A waveguide of width 2 with one bulge

x | 0 | 2 | 4 | 8 | 12 | 14 | 20 | 22
ceiling | 2 | 3 | 5 | 3 | 2 | −1 | 0 | −2
floor | 0 | 1 | 1 | 0 | −1 | −2 | −2 | −4

Two hard walls run straight between these heights, and level beyond them. Bound the eigenvalues λₙ of −∇² below the continuum.

Bounds are rounded outwards (lower ones down, upper ones up), and all levels with the potential V are rounded down. Gaps and percentages come from the printed numbers.

The continuum's edge is π²/4 = 2.467401. A cross-section of width w costs at least V = π²/w², so the lowest level of −f″ + Vf is a lower bound. Trial states f(x) times the local transverse ground state instead see W = V + (π²(a² + ab + b²)/3 + (a − b)²/4)/w², where a and b are the floor's and ceiling's slopes. So every level of −f″ + Wf is an upper bound (Born–Huang).

x | w | a, b | Ww²
0 to 2 | 2 | 1/2, 1/2 | 5π²/4 = 12.34
2 to 4 | 2 to 4 | 0, 1 | 4π²/3 + 1/4 = 13.41
4 to 8 | 4 to 3 | −1/4, −1/2 | 55π²/48 + 1/64 = 11.32
8 to 12 | 3 | −1/4, −1/4 | 17π²/16 = 10.49
12 to 14 | 3 to 1 | −1/2, −3/2 | 25π²/12 + 1/4 = 20.81
14 to 20 | 1 to 2 | 0, 1/6 | 109π²/108 + 1/144 = 9.968
20 to 22 | 2 | −1, −1 | 2π² = 19.74

At the energy edge − κ², the solution that decays on the left starts with f′/f = κ. By Sturm, a level lies lower exactly if f has a node or ends with f′/f < −κ. In unit steps, integrate with each step's least V at κ = 1.3, and with its largest W at κ = 1.1. The integration carries unrounded values.

to x | w there | least V | f′/f | largest W | f′/f
1 | 2 | 2.467 | 1.300 | 3.084 | 1.333
2 | 2 | 2.467 | 1.300 | 3.084 | 1.350
3 | 3 | 1.097 | 0.730 | 3.352 | 1.442
4 | 4 | 0.617 | 0.316 | 1.490 | 0.709
5 | 15/4 | 0.617 | 0.110 | 0.805 | 0.094
6 | 7/2 | 0.702 | 0.029 | 0.924 | −0.254
7 | 13/4 | 0.806 | 0.055 | 1.072 | −0.620
8 | 3 | 0.934 | 0.194 | 1.258 | −1.630
9 | 3 | 1.097 | 0.411 | 1.165 | node
10 | 3 | 1.097 | 0.510 | 1.165 | –
11 | 3 | 1.097 | 0.547 | 1.165 | –
12 | 3 | 1.097 | 0.559 | 1.165 | –
13 | 2 | 1.097 | 0.563 | 5.203 | –
14 | 1 | 2.467 | 1.226 | 20.812 | –
15 | 7/6 | 7.251 | 2.533 | 9.968 | –
16 | 4/3 | 5.552 | 2.189 | 7.323 | –
17 | 3/2 | 4.386 | 1.906 | 5.607 | –
18 | 5/3 | 3.553 | 1.674 | 4.430 | –
19 | 11/6 | 2.936 | 1.480 | 3.588 | –
20 | 2 | 2.467 | 1.313 | 2.966 | –
21 | 2 | 2.467 | 1.301 | 4.935 | –
22 | 2 | 2.467 | 1.300 | 4.935 | –

The first ends above −1.3 with no node, so no level is below 0.7774. The second has a node, so λ₁ ≤ 1.258. These and finer steps give these levels, where with V only the first is a bound:

step | levels with V | with W
1 | 0.8691, 1.218, 1.498, 1.936, 2.4157 | 1.182, 1.479, 2.007
1/4 | 0.9236, 1.260, 1.585, 2.058 | 1.107, 1.423, 1.874, 2.4533
1/32 | 0.9418, 1.273, 1.615, 2.098 | 1.086, 1.409, 1.842, 2.4085

Cutting off a lead 1.5 widths down with a Robin wall of coefficient κ leaves a tail that costs at least its threshold minus κ². So λₙ is at least the smaller of that and the cut region's n-th level, which finite elements bound by Lehmann–Goerisch. The same functions, with tails that decay at the rate κ, give upper bounds. Binding is the edge minus the upper bound.

n | κ | lower | upper | binding/edge | gap/binding
1 | 1.191 | 1.04758 | 1.04759 | 57.5% | 0.00070%
2 | 1.047 | 1.37055 | 1.37056 | 44.5% | 0.00091%
3 | 0.8404 | 1.76084 | 1.76085 | 28.6% | 0.0014%
4 | 0.4178 | 2.29279 | 2.29280 | 7.08% | 0.0057%

Neumann cuts at x = 0 and 22 leave level 5 at or above 2.804, so exactly four levels lie below the edge. Of the binding energies of the first four, in steps of 1/32, V gives 107%, 109%, 121% and 212%, and W gives 97%, 96%, 89% and 34%.